Two-sided bounds on the π ionization energies of 2-aminophenol

2-Aminophenol, C₆H₇NO, is the planar ring C(OH)–C(NH₂)–CH–CH–CH–CH, numbered 1 to 6 in that order, with O7 on C1 and N8 on C2. The ring atoms lie on a circle in the yz plane, with z pointing from its centre to C1 and numbers increasing from +z towards +y, and outside bonds are radial (120° angles within substituents, O–H turned towards the next ring atom). It has C1–C2 = 1.43, C2–C3 = 1.40, C3–C4 = 1.40, C4–C5 = 1.40, C5–C6 = 1.40, C6–C1 = 1.39, C1–O7 = 1.36, C2–N8 = 1.39, O–H = 0.97, N–H = 1.01 and C–H = 1.09 Å. Ĥ is the Coulomb Hamiltonian of 10 π electrons (48 more are frozen) in 8 orbitals: π₁² π₂² π₃² π₄² π₅² of Hartree–Fock (RHF) in cc-pVDZ, and the 3 virtual π combinations closest to the STO-3G space. Its rounded integrals define a finite-basis problem, not the continuum one. Energies are in eV, with totals counted from E(RHF) = −360.604 Eh. The Fock levels are π₁ −16.02 (55% on O7), π₂ −13.75 (35% on N8), π₃ −11.95 (32% on N8), π₄ −8.64 (31% each on C3 and C6), π₅ −7.43 (22% on C5), π₆ 6.84 (28% each on C3 and C6), π₇ 7.07 (32% on C2) and π₈ 12.95 (17% each on C1 and C2). Percentages are uncertified weights of orbitals on atoms and, below, of vectors in excitations i → a of the RHF determinant (only the largest are listed).

ψ is the lowest of 1176 ¹A′ states (in Cs). Bound the vertical ionization energies I₁ ≤ I₂ ≤ …, counted within each symmetry, to ²A″ states of C₆H₇NO⁺ in the same orbitals, with trial spaces of up to n + 1 holes and n particles (1h, 2h1p, …) and sharp floors under higher levels. Bounds are rounded outwards. Widths are taken from the printed bounds; other table entries, intermediate steps and diagnostics use unrounded values.

As exceptions, the intervals for I + ε and comparisons between bounds come from the printed numbers. In the tables, the Ritz value θ₁ is an upper bound, and so is rounded up.

A converged Temple bound fixes ψ's energy at −1.7935. Counted from there, Ritz values θ_j are upper bounds on I_j. Let W be the Gram matrix of their residuals, with W₁₁ = σ₁². Let β_m be level m + 1, rounded down after an untimed diagonalization and proved by a Cholesky factorization, so that I_(m+1) ≥ β_m. If θ_m < β_m, the eigenvalues of the m×m matrix θ_j δ_jk − W_jk/√((β_m − θ_j)(β_m − θ_k)) are lower bounds on I₁ to I_m (Lehmann; Temple for m = 1).

²A″ has 2352 states, beginning with 90% π₅ hole, 88% π₄ hole, 75% π₃ hole and 72% π₂ hole, and β₁ = 8.47, β₂ = 10.89 and β₃ = 12.54. The bare π₅ hole has θ = 7.435 + 1.794, and 30% of its variance is from 2h1p terms; its largest part is 11% π₄² π₅ → π₆². At 3h2p, θ₁ = 7.431, θ₂ = 8.572, W₁₁ = 3.463, W₂₂ = 3.379 and |W₁₂| = 0.1779. Temple gives I₁ ≥ 7.431 − 3.463/(8.47 − 7.431) ≈ 4.09. For m = 2 the diagonal is 7.431 − 3.463/3.459 = 6.43 and 8.572 − 3.379/2.318 = 7.11, and the coupling 0.1779/√(3.459×2.318) = 0.0628, so I₁ ≥ 6.42 and I₂ ≥ 7.11.
space | size | ms | θ₁ | σ₁ | I₁ ≥ (m = 1) | I₁ ≥ (m = 2) | I₁ ≥ (m = 3) | I₂ without β₁ | I₃ without β₂
1h | 5 | 19 | 9.23 | 6.18 | – | −71.70 | – | [−13.78, 10.44] | ≤ 13.75
2h1p | 80 | 20 | 8.52 | 5.22 | – | −10.65 | −97.39 | [0.68, 9.60] | [1.81, 12.28]
3h2p | 470 | 32 | 7.44 | 1.86 | 4.09 | 6.42 | 6.69 | [7.71, 8.58] | [7.83, 11.04]
4h3p | 1280 | 370 | 7.38 | 1.16 | 6.14 | 6.98 | 7.09 | [8.22, 8.51] | [9.92, 10.94]
5h4p | 2027 | 1600 | 7.3418 | 0.213 | 7.3016 | 7.3290 | 7.3330 | [8.4716, 8.4804] | [10.855, 10.894]
6h5p | 2312 | 2300 | 7.3413 | 0.101 | 7.3321 | 7.3383 | 7.3392 | [8.4786, 8.4799] | [10.8842, 10.8927]
At 5h4p, m = 3 is 4.6 times as tight as Temple.

The best bounds, including those from β, compare with Koopmans' theorem (ε is the Fock level, as rounded) as follows, for the distinct tabulated levels enclosed to within 2 eV:
state | largest part | I | width/I | Koopmans' −ε | I + ε
1 ²A″ | 90% π₅ hole | [7.3392, 7.3413] | 0.029% | 7.43 | [−0.0908, −0.0887]
2 ²A″ | 88% π₄ hole | [8.4786, 8.4799] | 0.015% | 8.64 | [−0.1614, −0.1601]
3 ²A″ | 75% π₃ hole | [10.89, 10.8927] | 0.025% | 11.95 | [−1.0600, −1.0573]